Casimir bounds for Cr₈Mn as a ring of 9

Sites 1…8 are Cr³⁺ (s = 3/2); site 9 is Mn²⁺ (s = 5/2). H = Σ J Sᵢ·Sⱼ over 9 bonds (model values, cm⁻¹):
J = 12 on 1–2, 2–3, 3–4, 4–5, 5–6, 6–7, 7–8
J = 10 on 1–9, 8–9
Bound E₀, the lowest of its 393,216 energies, by splitting H into solvable pieces.

Bounds are rounded outwards (lower ones down, upper ones up). Gaps, the slack and its shares come from the printed numbers.

If H is a sum of pieces, E₀ is at least the sum of their lowest eigenvalues. S(A) sums the spins on the sites A, so S(A)² = Σ s(s+1) + 2Σ Sᵢ·Sⱼ. Two such spins of sizes a and b, coupled to c (written a ⊗ b → c), have S(A)·S(B) = [c(c+1) − a(a+1) − b(b+1)]/2. Images are under (1 8)(2 7)(3 6)(4 5).

Minimizing each bond, E₀ ≥ −7×12×(3/2)×(3/2 + 1) − 2×10×(3/2)×(5/2 + 1) = −420. That would need S₁·S(2,9) = −3.75 − 5.25 = −9, below its minimum −7.5.

A star is a site with some of its neighbours. A linear program shares the couplings among stars:
  6 S₁·S(2,9) ≥ −6×(3/2)×(4 + 1) = −45; likewise S₈·S(7,9)
  6 S₂·S(1,3) ≥ −6×(3/2)×(3 + 1) = −36; likewise S₇·S(6,8)
  6 S₃·S(2,4) ≥ −6×(3/2)×(3 + 1) = −36; likewise S₆·S(5,7)
  6 S₄·S(3,5) ≥ −6×(3/2)×(3 + 1) = −36; likewise S₅·S(4,6)
  4 S₉·S(1,8) ≥ −4×(5/2)×(3 + 1) = −40
Pairs in several pieces get their full J: 2×6 = 12 on 1–2, 2–3, 3–4, 4–5; 6 + 4 = 10 on 1–9 (and pairs equivalent by symmetry). So E₀ ≥ −2×45 − 2×36 − 2×36 − 2×36 − 40 = −346.

S(A)², S(B)² and S(A)·S(B) commute, so mixed pieces are solvable too, bonded or not:
  10 S₁·S(2,9) + 1.875 S(2,9)² is least at 3/2 ⊗ 4 → 5/2: 10×(−7.5) + 1.875×20 = −37.5 [2 images]
  2 S₂·S(1,3) ≥ −2×(3/2)×(3 + 1) = −12; likewise S₇·S(6,8)
  −1.55 S₂·S(6,7) + 2 S(6,7)² is least at 3/2 ⊗ 0 → 3/2: −1.55×0 + 2×0 = 0 [2 images]
  6 S₃·S(2,4) + 1.5 S(2,4)² is least at 3/2 ⊗ 3 → 3/2: 6×(−6) + 1.5×12 = −18 [2 images]
  −3 S₄·S(2,6) + 0.775 S(2,6)² is least at 3/2 ⊗ 2 → 7/2: −3×3 + 0.775×6 = −4.35 [2 images]
  6 S₄·S(3,5) + 1.5 S(3,5)² is least at 3/2 ⊗ 3 → 3/2: 6×(−6) + 1.5×12 = −18 [2 images]
  −3.75 S₉·S(2,7) + 1.55 S(2,7)² is least at 5/2 ⊗ 3 → 11/2: −3.75×7.5 + 1.55×12 = −9.525
Pairs in several pieces get their full J: 10 + 2 = 12 on 1–2; 6 + 4 + 2 = 12 on 2–3; 3 − 3 = 0 on 2–4, 3–5; 1.55 − 1.55 = 0 on 2–6; 3.1 − 2×1.55 = 0 on 2–7; 3.75 − 3.75 = 0 on 2–9; 2×6 = 12 on 3–4, 4–5 (and pairs equivalent by symmetry). Subtract the squares' s(s+1) terms, 29.95×3.75 + 3.75×8.75 = 145.125. So E₀ ≥ −2×37.5 − 2×12 − 2×18 − 2×4.35 − 2×18 − 9.525 − 145.125 = −334.35.

Any state's mean energy bounds E₀ from above. A collinear state with 2, 4, 6, 9 down frustrates 7–8 and gives −2×37.5 − 6×27 + 27 = −210. In a coupled state Sᵢ acts as gᵢS(A) (projection theorem), with g = 1 at first. Joining A to B adds the energy K times the product S(A)·S(B), where K = Σ J gᵢgⱼ over the bonds between them:
  Align S(5,7) to 3: g = 1/2.
  S₈ with S₉, 3/2 ⊗ 5/2 → 1: product (2 − 3.75 − 8.75)/2 = −5.25, K = 10, energy −52.5; g scales by (3.75 − 5.25)/2 = −3/4 and 7/4.
  S₁ with S(8,9), 3/2 ⊗ 1 → 1/2: product (0.75 − 3.75 − 2)/2 = −2.5, K = 10×(7/4) = 17.5, energy −43.75; g scales by (3.75 − 2.5)/0.75 = 5/3 and −2/3.
  S(1,8,9) with S₂, 1/2 ⊗ 3/2 → 1: product (2 − 0.75 − 3.75)/2 = −1.25, K = 12×(5/3) = 20, energy −25; g scales by (0.75 − 1.25)/2 = −1/4 and 5/4.
  S(1,2,8,9) with S₄, 1 ⊗ 3/2 → 5/2: product (8.75 − 2 − 3.75)/2 = 1.5, K = 0, energy 0; g scales by (2 + 1.5)/8.75 = 2/5 and 3/5.
  S(1,2,4,8,9) with S₃, 5/2 ⊗ 3/2 → 1: product (2 − 8.75 − 3.75)/2 = −5.25, K = 12×(1/2) + 12×(3/5) = 13.2, energy −69.3; g scales by (8.75 − 5.25)/2 = 7/4 and −3/4.
  S(1,2,3,4,8,9) with S₆, 1 ⊗ 3/2 → 5/2: product (8.75 − 2 − 3.75)/2 = 1.5, K = 0, energy 0; g scales by (2 + 1.5)/8.75 = 2/5 and 3/5.
  S(1,2,3,4,6,8,9) with S(5,7), 5/2 ⊗ 3 → 1/2: product (0.75 − 8.75 − 12)/2 = −10, K = 12×(21/50)×(1/2) + 2×12×(1/2)×(3/5) + 12×(−7/200)×(1/2) = 9.51, energy −95.1.
So E₀ ≤ −52.5 − 43.75 − 25 − 69.3 − 95.1 = −285.65, with S = 1/2.

method | certified E₀ | relative gap to −316.68
9 bonds | ≥ −420.00 | 33%
+ 9 stars | ≥ −346.00 | 9.3%
13 pieces as above | ≥ −334.35 | 5.6%
best mixed pieces found (0.7 s) | ≥ −332.66 | 5.0%
SDP, ⟨O†O⟩ ≥ 0 for O linear in the spins (20 moments, <0.1 s) | ≥ −403.93 | 28%
SDP, O quadratic (366 moments, 0.6 s) | ≥ −320.31 | 1.1%
collinear | ≤ −210.00 | 34%
coupled | ≤ −285.65 | 9.8%
matrix-product state (80 multiplets kept, S = 1/2, 1 s) | ≤ −316.68 | 0

Uncertified ⟨Sᵢ·Sⱼ⟩, averaged over images, in the matrix-product state (coupled state in brackets): −2.46 (−0.95) on 1–2, −4.53 (−4.81) on 1–9, −2.97 (−2.81) on 2–3, −2.50 (−3.08) on 3–4, −2.99 (−2.10) on 4–5. The last split's slack, −316.68 + 334.35 = 17.67, divides among its pieces by how far their means in that state (from unrounded correlations) exceed their minima:
piece | mean | minimum | share with images
−1.55 S₂·S(6,7) + 2 S(6,7)² | 2.5 | 0 | 28%
−3.75 S₉·S(2,7) + 1.55 S(2,7)² | −6.8 | −9.525 | 15%
−3 S₄·S(2,6) + 0.775 S(2,6)² | −3.04 | −4.35 | 15%
2 S₂·S(1,3) | −10.85 | −12 | 13%
6 S₃·S(2,4) + 1.5 S(2,4)² | −17.01 | −18 | 11%
6 S₄·S(3,5) + 1.5 S(3,5)² | −17.04 | −18 | 11%
10 S₁·S(2,9) + 1.875 S(2,9)² | −36.92 | −37.5 | 7%